Raising a lower bound with batches of operators: 8 electrons in 6 orbitals of formyl chloride with its C–H bond stretched to 2.50 Å

Formyl chloride (CHClO, SMILES O=CCl), with its C–H bond stretched from 1.10 to 2.50 Å. It lies in the xy plane. Bond lengths in Å: O–C 1.18. We keep 8 electrons in 6 atom-centred combinations of RHF/6-31G orbitals, and freeze the other 24. They are 1 = pz(O), 2 = pz(C), 3 = p(O), 4 = sp(C→H), 5 = s(H), 6 = pz(Cl).

Let a_p and b_p remove an up and a down electron from orbital p, and E_pq = a_p†a_q + b_p†b_q. Then H = Σ h_pq E_pq + ½ Σ (pq|rs) (E_pq E_rs − δ_qr E_ps) is defined by these rounded integrals, with h_pq = h_qp and (pq|rs) = (qp|rs) = (rs|pq). Any others are set to zero. That can drop small repulsion integrals, apart from their mean field, which we add to h. With that and the rounding, this H is only a model of the active space. Energies are in millihartree.
h11 = −3397, h22 = −2973, h33 = −3394, h44 = −2986, h55 = −1902, h66 = −2328, h12 = −135, h16 = 1, h26 = −62, h34 = −95, h35 = 63, h45 = −49
(11|11) = 834, (11|22) = 375, (11|33) = 709, (11|44) = 320, (11|55) = 176, (11|66) = 194, (22|22) = 652, (22|33) = 373, (22|44) = 577, (22|55) = 240, (22|66) = 272, (33|33) = 746, (33|44) = 328, (33|55) = 181, (33|66) = 208, (44|44) = 696, (44|55) = 278, (44|66) = 257, (55|55) = 532, (55|66) = 184, (66|66) = 539
(12|12) = 5, (13|13) = 39, (23|23) = 3, (24|24) = 80, (25|25) = 4, (26|26) = 2, (34|34) = 4, (35|35) = 2, (45|45) = 6, (56|56) = 3
(11|12) = −15, (11|16) = 3, (11|26) = −5, (11|35) = −5, (11|45) = −12, (22|12) = −4, (22|26) = −8, (22|34) = 7, (22|35) = −15, (22|45) = −10, (33|12) = −11, (33|16) = 2, (33|26) = −4, (33|34) = 2, (33|35) = −5, (33|45) = −13, (44|12) = −10, (44|26) = −7, (44|34) = 7, (44|35) = −11, (44|45) = −11, (55|12) = −2, (55|35) = 6, (55|45) = −3, (66|12) = −2, (66|16) = 3, (66|34) = −6, (66|35) = 7, (66|45) = −5
(12|34) = 2, (13|24) = 2, (14|24) = −5, (23|24) = −4, (23|25) = −2, (24|25) = 6, (24|46) = −2, (24|56) = 3, (34|35) = −2, (34|45) = −2, (36|56) = 2

E₀ is the lowest energy of this finite-basis H for 8 electrons with total spin 0. ⟨H⟩ is linear in the moments γ_pq = ⟨E_pq⟩ and Γ(pq|rs) = ⟨E_pq E_rs⟩ − δ_qr γ_ps, the spin-free one- and two-electron reduced density matrices (RDMs). As H is real, we can take the state to be real, with γ_pq = γ_qp and Γ(pq|rs) = Γ(rs|pq) = Γ(qp|sr). Minimizing ⟨H⟩ over all values of the moments that meet a chosen set of necessary conditions is a semidefinite program, and gives a lower bound (the variational 2-RDM method, or bootstrap).

Our operators are the excitations E_pq, the triplet excitations M_pq = √6 b_p†a_q, the singlet pairs S_pq = b_q a_p + b_p a_q, the triplet pairs T_pq = √6 a_q a_p, the hole pairs S† and T†, and c_p = √2 a_p and c†. The square roots only clear fractions. Averaging a state over all directions of its spin leaves γ and Γ unchanged, so we always do so, for trial states too. Then γ and Γ determine the averages of our operators' products.

The N-representability conditions that we impose are:
- Sum rules, two for the number of electrons and one for the total spin: Σ γ_pp = 8, Σ_r Γ(pq|rr) = 7γ_pq and Σ_r Γ(pr|rq) = −2γ_pq.
- Box bounds: 0 ≤ γ_pp ≤ 2, 0 ≤ Γ(pp|qq) ≤ 4, and any other γ is within ±1 and Γ within ±2.
- ⟨A†A⟩ ≥ 0 for each single operator A above.
- The square O†O has ⟨O†O⟩ ≥ 0 for every real combination O of the operators in a chosen basis, so that their moment matrix ⟨A†B⟩ is positive semidefinite. It has a block for each type of operator, and the constant 1 counts as type E. Complete blocks give the P (S, T), Q (S†, T†) and G (E, M) conditions.

This H is small enough to diagonalize, so we do that first. To make a trial state, we take the main kets of the exact lowest state, and optimize and round their amplitudes. This trial state, which we don't normalize, gives an upper bound. In its kets, pq creates the singlet pair a_p†b_q† + a_q†b_p†, and pp creates a_p†b_p†.
ψ = 50|12 33 45 66⟩ + 42|11 33 45 66⟩ + 36|11 33 44 66⟩ + 33|12 33 44 66⟩ − 29|11 35 44 66⟩ + 21|22 33 45 66⟩ + 19|12 33 55 66⟩ − 16|12 35 44 66⟩ + 15|11 33 55 66⟩ + 14|11 34 55 66⟩ + 13|22 33 44 66⟩ + 11|11 26 33 45⟩ − 11|16 22 33 45⟩ + 9|12 34 55 66⟩ + 9|22 33 55 66⟩ + 7|11 26 33 44⟩ − 7|11 26 35 44⟩ + 7|15 24 33 66⟩ − 6|16 22 33 44⟩ + 5|11 26 33 55⟩ + 5|11 44 55 66⟩ − 5|16 22 33 55⟩ − 4|22 35 44 66⟩ + 3|11 26 34 55⟩ + 3|16 22 35 44⟩ + 3|22 34 55 66⟩
Its energy is U ≈ −14150.696, and its correlation energy, counted from the determinant of its most occupied natural orbitals, is 88. The orbitals hold 1.30, 0.77, 1.83, 1.25, 0.92 and 1.93 electrons. By the gap we mean U minus the lower bound, and by a gain or loss a rise or fall of the lower bound. We also solve with complete blocks beforehand, and use that bound and E₀ to judge our progress and decide when to stop.

We start from the 59 operators that come nearest to annihilating ψ, and add 18 by a quick search that, after each solve, takes the candidate with the highest estimated gain per operator. That gives this basis:
Block E: all but the constant, E13, E14, E16, E25, E26, E43, E46, E51, E53, E56 and E66
Block M: M11, M12, M31, M32, M33, M34, M35, M36, M43, M45, M61, M62, M63, M64, M65, M66
Block S: S22, S24, S25, S55
Block S†: all but S12†, S14†, S15†, S24†, S25†, S35† and S45†
Block T: T12, T25, T45
Block T†: all but T14†, T15†, T24† and T25†
Block c†: all but c1† and c5†
The bound is then −14222.9.

For a large molecule, one solve for each operator is too slow, so here we add batches of up to 8. A candidate is an operator or small group that would give its block a negative eigenvalue at the minimizer, and its square is that of the lowest eigenvector. In each round we shortlist up to 80 candidates, by cheap estimates that use ψ. Choices are made before rounding, and ties or very near ties are broken arbitrarily. Gains, losses and computed bounds follow from the rounded gaps, so a very small gain or loss shows as zero. Moments, matrix entries, weights and other diagnostics are each rounded from unrounded values, so they can disagree in the last digits, or show as zero when small. Numbers are computed in floating point unless they are called proved. Proved bounds are rounded outwards, and the windows between them come from the printed numbers, as do percentages. By the minimizer we mean the optimal moments, taken near their analytic centre if they aren't unique.

If a square averages to −v at the minimizer, forcing it up to zero should raise the bound by about kv²/2, where k is its stiffness. A new operator often gains more than that, since it allows other squares too. One extra solve gives the stiffness of every square: 1/k = gᵀ(∇²Φ)⁻¹g, where g is the gradient of that average with respect to the independent moments, and Φ = −μ Σ log det is the interior-point solver's barrier, summed over the blocks and scalar inequalities, at the central path's point with μ = gap/200.

Candidates can overlap, if they push the minimizer the same way. With C_ij = g_iᵀ(∇²Φ)⁻¹g_j, the overlap of two is C_ij/√(C_ii C_jj), and a batch's joint estimate is the maximum of w·v − wᵀCw/2 over weights w ≥ 0. We fill batches in several ways: by violation per operator, by estimate per operator, by whatever adds most to the joint estimate per operator, and by estimate within each of the two most promising blocks, if that gives a full batch that is new. To offset the factors √6, we divide the violations in blocks M, T and T† by 3 before comparing them. We then solve again for each batch and keep the best. The gains of single candidates and pairs are shown only for comparison, and the pairs are mostly those with the lowest and highest overlaps.

The dual solution is a certificate: it writes ⟨H⟩ as the bound plus nonnegative terms, such as weighted squares. A term's slack is its value in ψ, so the slacks add up to the gap and show where the bound, or ψ, falls short. In a tight certificate, an operator's square can therefore have a large weight only if the operator nearly annihilates ψ. A certificate's split into squares isn't unique, so squares that we quote in different places can come from different splits.

Round 1. The gap is 72.2.
Terms with most slack, taking at most one from each block: the square of S44† + 0.43 S34† + 0.3 S11† + 0.25 S22† + … with weight 33 has 12; the square of E33 − 0.63 E22 − 0.55 E12 + 0.55 E11 + … with weight 41 has 12.
The candidates in any of the batches:
add | lowest eigenvector of the enlarged matrix | eigenvalue −v | eigenvector's square in ψ | k | kv²/2 | gain
E14 | 0.6 E14 + 0.6 E24 − 0.3 E64 − 0.2 E42 + … | −0.33 | 0.079 | 3.7 | 0.2 | 2.8
E25 | 0.6 E65 + 0.6 E25 − 0.4 E24 − 0.2 E42 + … | −0.38 | 0.067 | 34 | 2.5 | 4.3
E43 | 0.7 E62 + 0.5 E43 − 0.3 E44 − 0.2 E55 + … | −0.29 | 0.092 | 3.4 | 0.1 | 2.4
E51 | 0.6 E51 − 0.4 E52 + 0.3 E41 − 0.3 E42 + … | −0.34 | 0.095 | 22 | 1.3 | 2.1
E66 | 0.5 E66 − 0.4 E11 − 0.4 E62 − 0.3 E54 + … | −0.11 | 0.12 | 410 | 2.5 | 4.5
M21 | 0.5 M45 + 0.5 M21 − 0.4 M12 + 0.4 M11 + … | −0.53 | 0.18 | 5.1 | 0.7 | 9.3
M22 | 0.7 M62 + 0.5 M22 + 0.4 M12 + 0.2 M35 + … | −0.23 | 0.022 | 79 | 2.1 | 5.0
M55 | 0.6 M62 − 0.5 M55 − 0.5 M45 + 0.2 M35 + … | −0.58 | 0.087 | 16 | 2.7 | 7.3
S12 | 0.8 S22 − 0.5 S55 − 0.3 S12 | −0.17 | 0.12 | 9.0 | 0.1 | 0.1
S13 | 0.8 S24 − 0.6 S25 − 0.2 S13 | −0.051 | 0.085 | 70 | 0.1 | 0.1
S14 | 0.8 S25 − 0.5 S24 − 0.4 S14 | −0.13 | 0.23 | 12 | 0.1 | 0.0
S15 | 0.7 S25 − 0.5 S15 − 0.5 S24 | −0.13 | 0.077 | 72 | 0.6 | 1.0
S34, S44, S45 | 0.6 S55 − 0.5 S45 + 0.5 S44 − 0.3 S34 + … | −0.45 | 0.069 | 97 | 10 | 9.6
S46 | 0.8 S24 − 0.5 S25 − 0.2 S46 | −0.062 | 0.13 | 100 | 0.2 | 0.4
S12† | 0.6 S12† + 0.5 S11† − 0.4 S44† + 0.3 S22† + … | −0.50 | 0.059 | 18 | 2.3 | 10.9
S25† | 0.8 S56† + 0.5 S25† + 0.3 S13† − 0.2 S23† + … | −0.31 | 0.046 | 6.5 | 0.3 | 3.4
S35† | 0.6 S35† − 0.5 S44† − 0.5 S55† − 0.2 S16† + … | −0.34 | 0.16 | 47 | 2.7 | 6.7
S45† | 0.5 S55† + 0.5 S45† + 0.5 S44† + 0.3 S16† + … | −0.64 | 0.044 | 27 | 5.5 | 11.9
Some pairs of them:
one | other | overlap | gain from both
E25 | M55 | 0.73 | 10.4
M21 | S14 | 0.92 | 9.4
S12 | S12† | −0.46 | 11.3
S15 | S34, S44, S45 | 0.08 | 10.5
The batches:
filled by | candidates | sum of estimates | joint estimate | gain
most violated | S45†; S12†; E25; E51; S35†; E14; S25†; E43 | 14.9 | 7.9 | 42.1
highest estimates | S45†; S34, S44, S45; M55; S35†; E66; E25 | 25.9 | 19 | 30.4
best joint estimate | S45†; S34, S44, S45; E66; M55; M21; M22 | 23.5 | 21 | 37.8
block S only | S34, S44, S45; S15; S46; S12; S14; S13 | 11.1 | 10 | 13.3
We keep E14, E25, E43, E51, S12†, S25†, S35† and S45†. The new certificate has E43 in the square of E55 + 0.87 E44 + 0.75 E34 − 0.62 E43 + …, with weight 43, and its cross terms with E43 supply −46 of the coefficient −190 of γ34 in ⟨H⟩.

Round 2. The gap is 30.1.
Slack in each block or other part of the certificate, leaving out any that rounds to zero: E 20.7, M 1.8, S† 4.6, T† 3.0.
Terms with most slack: the square of E55 + 0.42 E34 − 0.4 E11 − 0.37 E54 + … with weight 123 has 6; the square of S44† + 0.77 S11† + 0.72 S33† + 0.6 S45† + … with weight 20 has 2.5; the square of M12 − 0.52 M66 − 0.44 M11 + 0.31 M61 + … with weight 22 has 1.3.
The off-diagonal moments that lower the minimizer's energy most, relative to ψ, are γ35 = −0.41 (−0.35 in ψ; coefficient 126 in ⟨H⟩, counting every term with this moment), Γ(24|24) = −0.10 (0.00 in ψ; coefficient 80 in ⟨H⟩) and γ26 = 0.34 (0.28 in ψ; coefficient −124 in ⟨H⟩).
The candidates in any of the batches:
add | eigenvector | −v | in ψ | k | kv²/2 | gain
1 | 0.4 E11 + 0.4 E62 − 0.3 E12 − 0.7 + … | −0.0085 | 0.0057 | 24000 | 0.9 | 2.6
E26 | 0.6 E22 − 0.4 E62 − 0.3 E44 − 0.2 E26 + … | −0.039 | 0.056 | 570 | 0.4 | 1.2
E46 | 0.6 E42 + 0.4 E31 − 0.3 E46 + 0.3 E32 + … | −0.020 | 0.027 | 570 | 0.1 | 0.3
E53 | 0.6 E61 + 0.4 E55 + 0.4 E53 + 0.3 E43 + … | −0.068 | 0.033 | 0.35 | <0.1 | 2.9
E66 | 0.5 E62 − 0.4 E66 + 0.4 E33 + 0.3 E11 + … | −0.037 | 0.012 | 1800 | 1.2 | 2.6
M21 | 0.4 M61 + 0.4 M21 + 0.4 M11 + 0.4 M35 + … | −0.11 | 0.033 | 200 | 1.2 | 1.8
M22 | 0.6 M22 + 0.5 M12 − 0.4 M45 + 0.3 M35 + … | −0.17 | 0.049 | 150 | 2.2 | 3.9
M25, M42, M51, M52 | 0.5 M31 + 0.4 M42 + 0.4 M36 − 0.3 M52 + … | −0.079 | 0.092 | 62 | 0.2 | 0.3
M44 | 0.6 M12 + 0.4 M34 + 0.3 M44 + 0.3 M35 + … | −0.036 | 0.029 | 290 | 0.2 | 0.4
M55 | 0.6 M45 − 0.5 M35 + 0.4 M55 − 0.4 M12 + … | −0.15 | 0.027 | 130 | 1.5 | 2.0
S14† | 0.6 S13† + 0.6 S14† − 0.6 S23† − 0.1 S36† + … | −0.046 | 0.0062 | 720 | 0.8 | 1.3
S15† | 0.6 S13† − 0.6 S15† − 0.4 S25† − 0.3 S36† + … | −0.088 | 0.010 | 0.27 | <0.1 | 1.4
S24† | 0.8 S24† + 0.4 S25† + 0.3 S56† + 0.3 S13† + … | −0.072 | 0.036 | 430 | 1.1 | 1.7
T25† | 0.9 T56† − 0.3 T25† − 0.3 T46† − 0.2 T13† + … | −0.048 | 0.0091 | 650 | 0.7 | 1.5
Some pairs of them:
one | other | overlap | gain from both
1 | E66 | 0.79 | 2.6
1 | M44 | −0.21 | 3.0
1 | S14† | 0.01 | 3.5
E53 | S15† | 0.71 | 3.7
The batches:
filled by | candidates | sum of estimates | joint estimate | gain
most violated | S15†; S24†; E53; M22; M55; S14†; E26; E66 | 7.2 | 3.9 | 13.0
highest estimates | M22; M55; E66; M21; S24†; 1; S14†; T25† | 9.6 | 4.4 | 11.2
best joint estimate | M22; T25†; 1; S14†; E46; S24†; M55; M21 | 8.5 | 4.8 | 11.6
block M only | M22; M55; M21; M44; M25, M42, M51, M52 | 5.3 | 3.1 | 5.7
We keep E26, E53, E66, M22, M55, S14†, S15† and S24†. To see why E11 and E66 go together, note that E11|12 33 45 66⟩ = 0.5 E66|12 33 45 66⟩. So this ket of ψ is annihilated by E11 − 0.5 E66. Its square averages to 0.46 in ψ, against 2.0 for E11 alone. The new certificate has E66 in the square of E11 + 0.98 E62 − 0.91 E55 − 0.61 E66 + …, with weight 49, and its cross terms with E66 supply −58 of the coefficient −124 of γ26 in ⟨H⟩.

Round 3. The gap is 17.06.
Slack by part: E 10.1, M 1.3, S† 4.7, T† 1.0.
Terms with most slack: the square of E42 + 0.84 E24 − 0.46 E41 + 0.37 E14 + … with weight 40 has 3.1; the square of S44† + 0.76 S45† + 0.64 S33† + 0.57 S55† + … with weight 27 has 2.6.
Off the diagonal, the energy is lowered most by Γ(24|24) = −0.09 (0.00 in ψ; coefficient 80 in ⟨H⟩), γ35 = −0.39 (−0.35 in ψ; coefficient 126 in ⟨H⟩), γ34 = 0.345 (0.322 in ψ; coefficient −190 in ⟨H⟩) and γ26 = 0.303 (0.276 in ψ; coefficient −124 in ⟨H⟩).
The candidates in any of the batches:
add | eigenvector | −v | in ψ | k | kv²/2 | gain
E16 | 0.5 E11 + 0.4 E33 − 0.4 E22 + 0.2 E16 + … | −0.0042 | 0.0064 | 10000 | 0.09 | 0.75
E46 | 0.8 E42 + 0.4 E32 + 0.2 E31 − 0.2 E46 + … | −0.0061 | 0.022 | 6000 | 0.11 | 0.36
E56 | 0.6 E42 + 0.5 E32 + 0.4 E51 + 0.1 E56 + … | −0.0055 | 0.014 | 3200 | 0.05 | 0.13
M21 | 0.6 M45 + 0.4 M21 − 0.3 M35 + 0.3 M34 + … | −0.039 | 0.030 | 360 | 0.27 | 0.57
M54 | 0.4 M11 + 0.4 M66 − 0.3 M45 − 0.3 M54 + … | −0.019 | 0.016 | 1600 | 0.29 | 0.48
S12, S26, S44, S45 | 0.7 S22 + 0.4 S55 − 0.4 S45 + 0.3 S44 + … | −0.082 | 0.044 | 110 | 0.37 | 0.50
T14† | 0.7 T13† + 0.5 T14† − 0.4 T56† + 0.3 T36† + … | −0.016 | 0.012 | 1200 | 0.15 | 0.30
T15† | 0.8 T13† − 0.5 T56† − 0.3 T15† + 0.2 T46† + … | −0.027 | 0.014 | 1000 | 0.36 | 0.61
T24† | 0.7 T13† + 0.6 T23† − 0.4 T46† + 0.3 T24† + … | −0.025 | 0.0048 | 2100 | 0.66 | 0.80
T25† | 0.5 T46† − 0.5 T56† − 0.5 T36† + 0.3 T25† + … | −0.010 | 0.013 | 1100 | 0.06 | 0.20
Some pairs of them:
one | other | overlap | gain from both
E16 | E56 | −0.28 | 0.93
E46 | E56 | 0.43 | 0.42
E46 | S12, S26, S44, S45 | 0.04 | 0.83
T14† | T15† | 0.39 | 1.46
The batches:
filled by | candidates | sum of estimates | joint estimate | gain
most violated | S12, S26, S44, S45; M21; T15†; T24†; M54 | 1.95 | 2.0 | 2.36
highest estimates | T24†; T15†; M54; M21; T14†; E46; E16; T25† | 1.99 | 1.7 | 4.58
best joint estimate | T24†; T15†; M54; S12, S26, S44, S45; E56 | 1.73 | 2.0 | 2.24
We keep E16, E46, M21, M54, T14†, T15†, T24† and T25†. The operator E16 + 0.7 E26 puts an electron into the bonding combination of pz(O) and pz(C), φ1 + 0.7φ2 (where φ_p is orbital p), which already holds 1.92 electrons. So its square averages to only 0.13 in ψ, against 0.73 for E16 alone.

With 24 operators added, the bound is −14163.18 and the gap is 12.48. We stop here, because little is left to gain in this way.

To judge what completing one block would gain, we can add up kv²/2 over the negative eigenvectors that it would have at the last minimizer:
block | lowest eigenvalue | Σ kv²/2 | gain
E | −0.0039 | 0.04 | 0.17
M | −0.023 | 0.40 | 0.88
S | −0.10 | 0.57 | 0.97
T | 0.041 | 0 | 0.00
Completing every block, which gives all of P, Q and G, would leave a gap of 10.62. Adding the T1 and T2 conditions as well, ⟨O†O + OO†⟩ ≥ 0 for every cubic O, would leave 4.45.

The sum-of-squares certificate for the conditions that we chose, rounded to rational numbers and verified in exact arithmetic, proves E₀ ≥ −14163.18. These are some of its main squares:
weight | operator | slack
137 | E55 − 0.51 E11 − 0.34 E22 + 0.29 E45 + … | 1.1
90 | E22 − 0.92 E11 + 0.72 E12 − 0.66 E33 + … | 1.1
57 | E42 + 0.55 E24 − 0.4 E41 + 0.29 E52 + … | 2.6
45 | T23† − 0.45 T14† + 0.31 T15† + 0.29 T25† + … | 0.5
43 | S11† + 0.62 S12† + 0.25 S22† − 0.07 S34† + … | 0.1
35 | S55† + 0.65 S45† − 0.28 S35† − 0.2 S34† + … | 0.3
The sum E11 + E22 counts the electrons in pz(O) and pz(C) together, and that number fluctuates much less than its parts: its variance is 0.061 in ψ, against 0.31 for E11 alone.
The operator E11 − 1.4 E12 takes an electron from the antibonding combination of pz(O) and pz(C), φ1 − 1.4φ2, which holds only 0.15 electrons. So its square averages to only 0.41 in ψ, against 2.0 for E11 alone.
The operator T15† + 0.7 T25† puts an electron into the bonding combination of pz(O) and pz(C), φ1 + 0.7φ2, which already holds 1.92 electrons. So its square averages to only 0.20 in ψ, against 1.2 for T15† alone.

With the trial state, we have proved −14163.18 ≤ E₀ ≤ −14150.69, a window of 12.49, or 14% of ψ's correlation energy. Our earlier diagonalization gave E₀ ≈ −14155.00, so the lower bound is off by 8.18 and the upper by 4.31.